One electron on the bare nuclei of C₃H₂O (SMILES C#CC=O)

The 6 nuclei of C₃H₂O are fixed by this idealized Z-matrix, in bohr and degrees:
C1
C2 C1 2.25
C3 C2 2.7 C1 180
O4 C3 2.3 C2 121
H5 C1 2 C2 180
H6 C3 2.1 C2 116 O4 180
One nonrelativistic electron in ℝ³ has H = −½Δ − Σ Zᵢ/rᵢ in atomic units. We enclose the deepest levels of this ion, C₃H₂O²⁷⁺.

Bounds are rounded outwards (lower ones down, upper ones up). Percentages come from the printed numbers.

Near a nucleus Z, the other 5 attract by Φ + U₁ + U₂ + …, where the multipole Uₗ has the angular mean square (Mₗrˡ)²/(2l+1), so M₁ is the field. Its 1s level should be near e = −Z²/2 − Φ. Distances are shown rounded, but all sums use them unrounded.
C1: Φ = 6/2.25 + 6/4.95 + 8/6.44 + 1/2 + 1/6.17 ≈ 5.782, so e ≈ −23.782. The fields, 1.2 from C2, 0.25 from H5, 0.24 from C3, 0.19 from O4 and 1 more, combine to M₁ = 1.39; M₂ = 0.731 and M₃ = 0.186.
C2: Φ = 6/2.25 + 6/2.7 + 8/4.36 + 1/4.25 + 1/4.08 ≈ 7.206, so e ≈ −25.206. The fields, 1.2 from C1, 0.82 from C3, 0.42 from O4, 0.060 from H6 and 1 more, combine to M₁ = 0.163; M₂ = 0.924 and M₃ = 0.115.
C3: Φ = 6/4.95 + 6/2.7 + 8/2.3 + 1/6.95 + 1/2.1 ≈ 7.533, so e ≈ −25.533. The fields, 1.5 from O4, 0.82 from C2, 0.24 from C1, 0.23 from H6 and 1 more, combine to M₁ = 1.11; M₂ = 0.707 and M₃ = 0.384.
O4: Φ = 6/6.44 + 6/4.36 + 6/2.3 + 1/8.37 + 1/3.87 ≈ 5.295, so e ≈ −37.295. The fields, 1.1 from C3, 0.32 from C2, 0.14 from C1, 0.067 from H6 and 1 more, combine to M₁ = 1.60; M₂ = 0.560 and M₃ = 0.221.

Cutting space into disjoint balls and their exterior, with Neumann conditions, lowers every level. For a nucleus alone in a ball of radius d, the slopes of hydrogen's regular s and p solutions at Zd give floors, in units of Z²: O (d = 1.1) has its first two levels above −0.501×64 and −0.151×64; C (d = 0.9) has its first two levels above −0.504×36 and −0.183×36; H (d = 0.6) has no level under −2.557. In C3's ball the others attract by at most Σ Z/(distance − 0.9) ≈ 6/4.05 + 6/1.8 + 8/1.4 + 1/6.05 + 1/1.2, which rounds up to 11.6. The exterior's potential is harmonic, so it is lowest on some ball's surface. For each ball, here are that attraction, the floors under its first two levels, and the floor under the potential on its surface.
ball | others | first | second | surface
C1 | 8.5 | −26.7 | −15.1 | −15.2
C2 | 10.8 | −29.0 | −17.4 | −17.5
C3 | 11.6 | −29.8 | −18.2 | −18.3
O4 | 8.5 | −40.6 | −18.2 | −15.8
H6 (the worst H) | 9.4 | −12.0 | – | −11.1
So at most 4 levels lie under ρ = −18.3, set by C3's surface, and the ground energy is at least −40.6, against −392 for the united atom.

With that count, Temple's lower bound lies about σ²/(−18.3 − e) under the energy of a trial function with variance σ². A plain 1s has σ² ≈ M₁²/Z² + 9M₂²/2Z⁴ + 45M₃²/Z⁶. The factor 1 + Σ Uₗ(1/(lZ²) + r/((l+1)Z)), over l ≤ L, cancels those multipoles and gains about 9M₁²/4Z⁴ + 15M₂²/2Z⁶ + 525M₃²/8Z⁸.
C1: σ² ≈ 1.39²/36 + 0.731²/288 + 0.186²/1037 ≈ 0.056, and with every remainder bounded it is at most 0.057, costing 0.057/5.48 = 0.010. Polarizing gains 0.0034 + 8.6×10⁻⁵ + 1.4×10⁻⁶, and leaves σ² ≤ 0.0027, 0.00025, 0.00018 for L = 1, 2, 3.
C2: σ² ≈ 0.163²/36 + 0.924²/288 + 0.115²/1037 ≈ 0.0037, and with every remainder bounded it is at most 0.0039, costing 0.0039/6.91 = 0.00056. Polarizing gains 4.6×10⁻⁵ + 0.00014 + 5.2×10⁻⁷, and leaves σ² ≤ 0.0031, 4.4×10⁻⁵, 2.9×10⁻⁵ for L = 1, 2, 3.
C3: σ² ≈ 1.11²/36 + 0.707²/288 + 0.384²/1037 ≈ 0.036, and with every remainder bounded it is at most 0.037, costing 0.037/7.23 = 0.0051. Polarizing gains 0.0021 + 8.0×10⁻⁵ + 5.8×10⁻⁶, and leaves σ² ≤ 0.0022, 0.00030, 8.8×10⁻⁵ for L = 1, 2, 3.
O4: σ² ≈ 1.60²/64 + 0.560²/910 + 0.221²/5825 ≈ 0.040, and with every remainder bounded it is at most 0.041, costing 0.041/19.0 = 0.0022. Polarizing gains 0.0014 + 9.0×10⁻⁶ + 1.9×10⁻⁷, and leaves σ² ≤ 0.00047, 2.9×10⁻⁵, 1.8×10⁻⁵ for L = 1, 2, 3.

Lehmann's method treats the 4 functions together: if (H−λ)(H−ρ) is negative on the span of m of them, m levels lie between λ and ρ. Terms between sites are bounded by Cauchy–Schwarz. This and Ritz's upper bounds take 0.3 s of interval arithmetic. The table has each level's enclosure without polarization, its widths before rounding as L grows, and the best enclosure.
level | near | L=0 | widths at L=1, 2, 3 | best | width/Φ
1 | O4 | [−37.2974, −37.2951] | 2×10⁻⁵, 1×10⁻⁶, 8×10⁻⁷ | [−37.2966149, −37.2966140] | 2×10⁻⁵%
2 | C3 | [−25.5378, −25.5326] | 0.0003, 4×10⁻⁵, 2×10⁻⁵ | [−25.53494, −25.53492] | 0.0003%
3 | C2 | [−25.20612, −25.20554] | 0.0005, 1×10⁻⁵, 9×10⁻⁶ | [−25.205740, −25.205730] | 0.0001%
4 | C1 | [−23.793, −23.782] | 0.0005, 5×10⁻⁵, 4×10⁻⁵ | [−23.78602, −23.78597] | 0.0009%

The C levels spread over at least 1.74, from C3 up to C1. To more digits C1's e is in [−23.7824963, −23.7824962], so level 4 lies between 0.00347 and 0.00353 below it. The balls' −40.6 was 8.9% too low.